A sum of squares for a Heisenberg magnet on a graph of six sites and eleven bonds

Site i has spin sᵢ and spin vector Sᵢ (ħ = 1). Enclose the lowest eigenvalue E₀ of
  (a) H = S₁·S₂ + S₁·S₃ + S₁·S₄ + S₁·S₅ + S₂·S₄ + S₂·S₆ + S₃·S₄ + S₃·S₅ + S₃·S₆ + S₄·S₅ + S₅·S₆, with all spins 1/2
  (b) H = 2S₁·S₂ − S₁·S₃ + 2S₁·S₄ − S₁·S₅ + 2S₂·S₄ + 2S₂·S₆ − S₃·S₄ + 2S₃·S₅ + 2S₃·S₆ − S₄·S₅ + 2S₅·S₆, with all spins 1/2

Bounds are rounded outwards (lower ones down, upper ones up). Percentages come from the rounded numbers as printed.

(a) The aim is to write the energy as a constant plus squares A†A, whose means cannot be negative. Write [i j] for 4Sᵢ·Sⱼ. For spins ½, [i j]² = 3 − 2[i j] and [i j][j k] + [j k][i j] = 2[i k]. H is unchanged by the site permutations (1 3 4 5)(2 6) and (1 4). Average the ground state over the group that these generate, and write ≃ between operators that then have equal means. Let K = 4H ≃ 4[1 2] + 4[1 3] + 2[1 4] + [2 6], and take
  A₁ = 8 + 3[1 5] + 4[2 5] + 3[3 5] + 3[4 5] + 3[5 6]
    A₁² = 220 + 30[1 5] + 32[2 5] + 30[3 5] + 30[4 5] + 30[5 6] + 24[1 2] + 18[1 3] + 18[1 4] + 18[1 6] + 24[2 3] + 24[2 4] + 24[2 6] + 18[3 4] + 18[3 6] + 18[4 6] ≃ 220 + 96[1 3] + 92[1 6] + 48[1 4] + 96[1 2] + 24[2 6]
Let W = A₁², and compare it with the energy term by term:
operator | coefficient in W | in 24K
[1 2] | 96 | 96
[1 3] | 96 | 96
[1 4] | 48 | 48
[2 6] | 24 | 24
[1 6] | 92 | 0
1 | 220 | 0
So 24K ≃ W − 220 − 92[1 6]. As ⟨W⟩ ≥ 0 and each bracket is −3 or 1, 4E₀ ≥ (−220 − 92)/24 = −13.

For an upper bound, take the state with
  S₂ + S₃ + S₅ (spin 3/2) and S₁ + S₄ + S₆ (spin 3/2) coupled to spin 0, with scalar product −15/4
In a group of sites at its largest spin p, Sᵢ acts as sᵢ/p times the group's spin, and an inner bond gives sᵢsⱼ. This gives ⟨H⟩ = −5/12 − 5/12 + 1/4 − 5/12 − 5/12 − 5/12 − 5/12 + 1/4 − 5/12 − 5/12 − 5/12 = −13/4 = −3.25. The bounds meet, so E₀ = −13/4 = −3.25.

(b) Average as before. Let K = 4H ≃ 8[1 2] − 4[1 3] + 4[1 4] + 2[2 6], and take
  A₁ = 7 + [2 6] + [3 5] + 2[3 6] + 2[5 6]
    A₁² = 79 + 12[2 6] + 20[3 5] + 24[3 6] + 24[5 6] + 2[2 6][3 5] + 4[2 3] + 4[2 5] ≃ 79 + 12[2 6] + 20[1 4] + 48[1 2] + 2[1 4][2 6] + 8[1 6]
  A₂ = 3 + [1 4] − 2[3 4] − 2[4 5]
    A₂² = 36 + 4[1 4] − 20[3 4] − 20[4 5] − 4[1 3] − 4[1 5] + 8[3 5] ≃ 36 + 12[1 4] − 48[1 3]
  A₃ = [2 3] + [2 5] + [2 6] − [3 5]
    A₃² = 12 − 4[2 3] + 2[3 6] − 4[2 5] + 2[5 6] − 2[2 6] − 2[2 6][3 5] ≃ 12 − 8[1 6] + 4[1 2] − 2[2 6] − 2[1 4][2 6]
Let W = 11A₁² + 6A₂² + 11A₃²:
operator | in W | in 72K
[1 2] | 11·48 + 11·4 = 572 | 576
[1 3] | 6·(−48) = −288 | −288
[1 4] | 11·20 + 6·12 = 292 | 288
[2 6] | 11·12 + 11·(−2) = 110 | 144
[1 4][2 6] | 11·2 + 11·(−2) = 0 | 0
[1 6] | 11·8 + 11·(−8) = 0 | 0
1 | 11·79 + 6·36 + 11·12 = 1217 | 0
So 72K ≃ W − 1217 + 4[1 2] − 4[1 4] + 34[2 6]. Thus 4E₀ ≥ (−1217 − 12 − 4 − 102)/72 = −445/24 ≥ −18.5417.

For an upper bound, take the state with
  the singlets S₁·S₄ = S₂·S₆ = S₃·S₅ = −3/4
A bond between separate factors of the state gives ⟨Sᵢᶻ⟩⟨Sⱼᶻ⟩. This gives ⟨H⟩ = 2·(−3/4) + 2·(−3/4) + 2·(−3/4) = −9/2 = −4.5.

Hence −4.6355 ≤ E₀ ≤ −4.5, a gap of 3.0% of the trial energy's depth below the spectrum's mean (at 0). Numerically (uncertified) E₀ ≈ −4.5000, so the lower bound has all of the slack.